Two-photon Rabi model with a Stark term: which of two sectors lies lower

A doublet (σz = ±1, σ₊ = σ₋† = |↑⟩⟨↓|) couples to an untruncated oscillator a. In units of a's quantum,
H = a†a + 0.5σz + 0.5σz a†a + 0.25(a² + a†²)(σ₊ + σ₋).
E₁ is the lowest energy among the states that H connects to |0,↓⟩ (no quanta), and E₂ the same for |1,↓⟩. Enclose E₂ − E₁.

Bounds are rounded outwards (lower ones down, upper ones up), and pivots are rounded down. Gaps come from the printed numbers.

First sector. a²σ₊ annihilates |0,↓⟩, and a†²σ₊ and a†²σ₋ alternately generate |0,↓⟩, |2,↑⟩, |4,↓⟩, |6,↑⟩, |8,↓⟩, …. In this chain d(n) = ⟨n|H|n⟩ and β(n) = ⟨n−1|H|n⟩², counting sites from 0.
|4j,↓⟩: d(2j) = 4j − 0.5 − 0.5(4j) = 2j − 0.5, β(2j) = 0.0625(4j)(4j−1).
|4j+2,↑⟩: d(2j+1) = (4j+2) + 0.5 + 0.5(4j+2) = 6j + 3.5, β(2j+1) = 0.0625(4j+2)(4j+1).
Thus d = −0.5, 3.5, 1.5, 9.5, 3.5, 15.5, 5.5, 21.5, … and β = 0, 0.125, 0.75, 1.875, 3.5, 5.625, 8.25, 11.375, ….

Second sector. a²σ₊ annihilates |1,↓⟩, and a†²σ₊ and a†²σ₋ alternately generate |1,↓⟩, |3,↑⟩, |5,↓⟩, |7,↑⟩, |9,↓⟩, ….
|4j+1,↓⟩: d(2j) = (4j+1) − 0.5 − 0.5(4j+1) = 2j, β(2j) = 0.0625(4j+1)(4j).
|4j+3,↑⟩: d(2j+1) = (4j+3) + 0.5 + 0.5(4j+3) = 6j + 5, β(2j+1) = 0.0625(4j+3)(4j+2).
Thus d = 0, 5, 2, 11, 4, 17, 6, 23, … and β = 0, 0.375, 1.25, 2.625, 4.5, 6.875, 9.75, 13.125, ….

In the first sector, ψ = (20, −2, 1) has Σψ² = 405 and Σdψ² = −200 + 14 + 1.5 = −184.5, and the links subtract 2(40√0.125 + 2√0.75) ≥ 31.74, so ⟨H⟩ ≤ (−184.5 − 31.74)/405 ≤ −0.533. For any weight q > 0, a link can lower the energy by at most qψ(n)² + (β/q)ψ(n−1)², by a completed square. So H ≥ diag R, with R(n) = d(n) − q(n) − β(n+1)/q(n+1) and q(0) = 0. In the second sector, q(2j) = 0.25(4j+1) and q(2j+1) = 4j+3 give, for n ≥ 1,
R(2j) = 2j − 0.25(4j+1) − 0.0625(4j+2) = 0.75j − 0.375,
R(2j+1) = 6j + 5 − (4j+3) − 0.25(4j+4) = j + 1.
Beyond site 3, R(n) ≥ R(4) = 1.125 ≥ x = −0.087, so there the pivots of H − x, eliminated inwards by p(n) = d(n) − x − β(n+1)/p(n+1), are at least q(n). From q(4) = 2.25, rounding down:
p(3): 11.087 − 4.5/2.25 → 9.087
p(2): 2.087 − 2.625/9.087 → 1.798
p(1): 5.087 − 1.25/1.798 → 4.391
p(0): 0.087 − 0.375/4.391 → 0.001
All are positive, so E₂ ≥ −0.087 > −0.533 ≥ E₁.

Conversely, for E₂, ψ = (50, −7, 4, −1) has Σψ² = 2566 and Σdψ² = 245 + 32 + 11 = 288, and the links subtract 2(350√0.375 + 28√1.25 + 4√2.625) ≥ 504.2, so ⟨H⟩ ≤ (288 − 504.2)/2566 ≤ −0.084. For E₁, q(2j) = 0.25(4j) and q(2j+1) = 4j+2 give
R(2j) = 2j − 0.5 − 0.25(4j) − 0.0625(4j+1) = 0.75j − 0.5625,
R(2j+1) = 6j + 3.5 − (4j+2) − 0.25(4j+3) = j + 0.75.
Beyond site 3, R(n) ≥ R(4) = 0.9375 ≥ x = −0.536, and from q(4) = 2:
p(3): 10.036 − 3.5/2 → 8.286
p(2): 2.036 − 1.875/8.286 → 1.809
p(1): 4.036 − 0.75/1.809 → 3.621
p(0): 0.036 − 0.125/3.621 → 0.001
Hence 0.446 ≤ E₂ − E₁ ≤ −0.084 + 0.536 = 0.452.

With more digits, and the two gaps' sum relative to the splitting of about 0.449:
last site kept | E₁ | E₂ | both gaps/splitting | decided | time
1 | [−0.5381, −0.5310] | [−0.092, −0.073] | 0.058 | yes | 5 ms
2 | [−0.53473, −0.53410] | [−0.0861, −0.0836] | 0.0070 | yes | 6 ms
3 | [−0.534533, −0.534449] | [−0.08543, −0.08505] | 0.0010 | yes | 7 ms
4 | [−0.5344930, −0.5344861] | [−0.085279, −0.085240] | 1.0e-4 | yes | 5 ms
So 0.449207 ≤ E₂ − E₁ ≤ 0.449253 from the last row, against 0.5 without the coupling. The last row's upper states have ⟨a†a⟩ ≈ 0.0276 and ⟨σz⟩ ≈ −0.981, against ⟨a†a⟩ ≈ 1.07 and ⟨σz⟩ ≈ −0.962 (uncertified).

With the couplings scaled by λ:
λ | E₂ − E₁
0.25 | [0.497, 0.498]
0.5 | [0.488, 0.489]
0.75 | [0.473, 0.474]
1 | [0.449, 0.450]
1.25 | [0.411, 0.412]
1.5 | [0.343, 0.344]